Consistent marginals for the spin-1 Heisenberg sawtooth chain with biquadratic exchange

Each cell n ∈ ℤ has spins aₙ and bₙ of length 1 (ħ = 1), and

H = Σₙ [aₙ·bₙ + bₙ·aₙ₊₁ + 0.25 aₙ·aₙ₊₁ − 0.5 [(aₙ·bₙ)² + (bₙ·aₙ₊₁)²] − 0.125 (aₙ·aₙ₊₁)²].

Bound the ground-state energy per cell, e, by requiring a cluster's density matrix to look translation invariant.

Gaps and percentages come from the printed, rounded numbers.

On the consecutive sites b₁, a₂, b₂, a₃, b₃ (written b₁…b₃), sharing each term equally among its copies gives

K = (1/2) (a₂·b₂ + a₃·b₃ + b₁·a₂ + b₂·a₃) + (1/4) a₂·a₃ − (1/4) [(a₂·b₂)² + (a₃·b₃)² + (b₁·a₂)² + (b₂·a₃)²] − (1/8) (a₂·a₃)²,

whose translates add up to H. The lowest sectors of K begin at −4.679 for total spin 0 (6 multiplets), −5.670 for 1 (15) and −4.175 for 2 (15). So e ≥ −5.670 (bounds are verified and rounded outwards). Averaged over translations, the true state has the same reduced density matrix (marginal) on b₁a₂b₂ and b₂a₃b₃, and minimizing ⟨K⟩ under that condition raises the bound to −5.455. To see what matters, each row below requires one more operator to have the same mean on all its copies in the cluster. Each was picked for its gain and simplicity, from up to 13 tried at that step.

operator | copies' means in the previous optimal density matrix | e ≥ | part of the full gain so far
aₙ·bₙ | −1.05, −1.70 | −5.508 | 75%
bₙ·aₙ₊₁ | −1.50, −1.22 | −5.456 | 99.5%

The multipliers of these conditions add terms that cancel between translates. Rounded, they give the certificate

K′ = 0.9 a₂·b₂ + 0.1 a₃·b₃ + 0.1 b₁·a₂ + 0.9 b₂·a₃ + 0.25 a₂·a₃ − 0.25 (a₂·b₂)² − 0.25 (a₃·b₃)² − 0.25 (b₁·a₂)² − 0.25 (b₂·a₃)² − 0.125 (a₂·a₃)².

The lowest sectors of K′ begin at −4.862 for total spin 0, −5.460 for 1 and −4.710 for 2. So e ≥ −5.460. The last row's −5.456 uses the multipliers before rounding, and the full −5.455 uses all the conditions, in separate certificates.

Matrix-product states of bond dimension χ give e ≤ −4.899 (χ = 2), −5.214 (χ = 4), −5.262 (χ = 8), −5.271 (χ = 16) and −5.274 (χ = 32). The best product state found has −3.875, so the correlation energy is about 1.399. The table's three lower bounds impose no condition, equal means for the terms of H, and equal marginals. The gap from the third to −5.274 is given relative to the correlation energy.

best cluster tried of each length | states | no condition | terms of H | marginals | gap | time
a₁b₁a₂ | 27 | −5.707 | −5.707 | −5.707 | 31% | 0.04 s
a₁…b₂ | 81 | −5.707 | −5.707 | −5.707 | 31% | 0.05 s
b₁…b₃ | 243 | −5.670 | −5.456 | −5.455 | 13% | 0.06 s
a₁…b₃ | 729 | −5.542 | −5.456 | −5.455 | 13% | 0.2 s
a₁…a₄ | 2187 | −5.507 | −5.374 | −5.374 | 7.1% | 0.6 s
a₁…b₄ | 6561 | −5.474 | −5.374 | −5.374 | 7.1% | 6 s

Hence −5.374 ≤ e ≤ −5.274. The lower bound comes from the marginals on a₁…a₄, by a separate certificate that is not printed. On a₁…b₄, operators outside H add nothing to the digits of −5.374.

uncertified mean | optimum on 5 spins | on 8 | trial state
aₙ·bₙ | −1.360 | −1.338 | −1.317
bₙ·aₙ₊₁ | −1.360 | −1.338 | −1.317
aₙ·aₙ₊₁ | 0.746 | 0.714 | 0.688
(aₙ·bₙ)² | 2.780 | 2.736 | 2.672
(bₙ·aₙ₊₁)² | 2.780 | 2.736 | 2.672
(aₙ·aₙ₊₁)² | 1.121 | 1.119 | 1.113

The optimum has entropy 1.58 bits on b₁…b₃ but 2.17 on b₁a₂b₂, a drop that no translation-invariant state can have. On a₁…b₄ the drop is 2.1 bits.

With coefficient g on O = (aₙ·aₙ₊₁)², equal marginals within a₁…a₄ and freshly optimized trial states with χ ≤ 16 give:

g | e ≥ | e ≤ | product state | gap | ⟨O⟩ at the optimum | in the trial state
−0.0625 | −5.304 | −5.202 | −3.813 | 7.3% | 1.109 | 1.103
−0.125 | −5.374 | −5.271 | −3.875 | 7.4% | 1.119 | 1.113
−0.1875 | −5.444 | −5.341 | −3.938 | 7.3% | 1.130 | 1.125
−0.25 | −5.515 | −5.412 | −4.000 | 7.3% | 1.143 | 1.138
−0.375 | −5.660 | −5.556 | −4.125 | 7.3% | 1.173 | 1.169